The transverse-field Ising model on an octagonal antiprism, at Γ = 0.5

With Pauli matrices on 16 sites, H = C − Γ Σ Xᵢ and C = Σ J ZᵢZⱼ over 32 bonds:
J = 1 on the path 1–2–…–16, 1–8, 1–9, 1–10, 2–10, 2–11, 3–11, 3–12, 4–12, 4–13, 5–13, 5–14, 6–14, 6–15, 7–15, 7–16, 8–16, 9–16
Bound the lowest energy E₀.

Bounds are rounded outwards (lower ones down, upper ones up), and the values g(b) are rounded down before they are summed. Errors come from the printed bounds.

C is least, −16, in 4 configurations, such as {1,3,5,7,9,11,13,15} down, which frustrates 1–9, 2–10, 3–11, 4–12, 5–13, 6–14, 7–15, 8–16. So −16 − 16×0.5 = −24 ≤ E₀ ≤ −16. Give each site half of its bonds' energy, of size at most ½Σ|J|. Xᵢ anticommutes with that, so E₀ ≥ −16×√(0.5² + 2²) ≥ −32.985. That ignores frustration. Sharing out only 0.15C, and bounding the rest by C's minimum, E₀ ≥ −0.85×16 − 16×√(0.5² + 0.3²) ≥ −22.930.

No off-diagonal element is positive, so E₀ ≥ min Hψ/ψ over configurations, for any ψ > 0 (Barta). Take ψ = r^(C/2) with r = 0.63. If flipping site i raises C by 2bᵢ, then Hψ/ψ = Σ g(bᵢ) with g(b) = −b/2 − 0.5×0.63ᵇ, which is at least −2.079 at b = 4, −1.199 at 2, −0.5 at 0, −0.26 at −2, −1.175 at −4. The worst configuration at each value of C:
C | configurations | down spins of the worst | Hψ/ψ
−16 | 4 | {1,3,5,7,9,11,13,15} | 16g(2) ≥ −19.184
−12 | 896 | {1,4,7,9,11,14} | 4g(4) + 4g(2) + 8g(0) ≥ −17.112
−8 | 7704 | {2,4,6,9,11,13} | 2g(4) + 8g(2) + 2g(0) + 4g(−2) ≥ −15.79
−4 | 17,200 | {1,3,5,9,11,13} | 10g(2) + 2g(0) + 2g(−2) + 2g(−4) ≥ −15.86
0 | 18,234 | {1,3,7,9,11} | g(4) + 7g(2) + 2g(0) + 3g(−2) + 3g(−4) ≥ −15.777
4 | 12,176 | {2,4,9,11} | 2g(4) + 4g(2) + 2g(0) + 4g(−2) + 4g(−4) ≥ −15.694
8 | 5976 | {1,3,9,11} | 6g(2) + 2g(0) + 2g(−2) + 6g(−4) ≥ −15.764
12 | 2512 | {1,7,9} | g(4) + 3g(2) + 2g(0) + 3g(−2) + 7g(−4) ≥ −15.681
16 | 560 | {2,9} | 2g(4) + 2g(0) + 4g(−2) + 8g(−4) ≥ −15.598
20 | 240 | {1,9} | 2g(2) + 2g(0) + 2g(−2) + 10g(−4) ≥ −15.668
24 | 32 | {1} | g(4) + 4g(−2) + 11g(−4) ≥ −16.044
32 | 2 | {} | 16g(−4) ≥ −18.8
So Barta's bound is E₀ ≥ −19.184.

The eigenvector certifies −17.03142 ≤ E₀ ≤ −17.03141. It has mean X ≈ 0.27, and weight ≈ 0.75 on the 4 minima of C. Optimized Barta and Rayleigh bounds, with sizes counted after symmetry, and errors from that upper end relative to the 1.03141 that it gains below −16:
  log ψ ∝ C (1 parameter, 0.1 s): −19.164 (207%) and −16.217 (79%)
  a weight per bond (2 parameters, 0.1 s): −18.124 (106%) and −16.509 (51%)
  + ZᵢZⱼ at distance 2 (4 parameters, 0.2 s): −17.418 (37%) and −16.913 (11%)
  + all ZᵢZⱼ (8 parameters, 0.2 s): −17.313 (27%) and −16.990 (4.0%)
  + any function of each bᵢ (10 parameters, 0.2 s): −17.143 (11%) and −16.990 (4.0%)
Minimizing ⟨H⟩ subject only to ⟨O†O⟩ ≥ 0 needs no enumeration. It gives −18.698 (162%; 25 moments) with O spanned by 1 and single Paulis, −17.771 (72%; 59 moments, 0.1 s) with bond ZZ too and −17.102 (6.8%; 425 moments, 3 s) with all bond strings.

The two simple lower bounds at other fields, each retuned, with wC shared out among the sites and the rest bounded by C's minimum:
Γ | w | anticommutation ≥ | r | Barta ≥ | E₀ ≤
0.25 | 0.05 | −19.51 | 0.535 | −17.15 | −16.25
1 | 0.3 | −29.86 | 0.7295 | −24.52 | −21.30
3 | 0.85 | −57.58 | 0.869 | −52.25 | −50.19
10 | 1 | −163.17 | 0.9536 | −161.50 | −160.74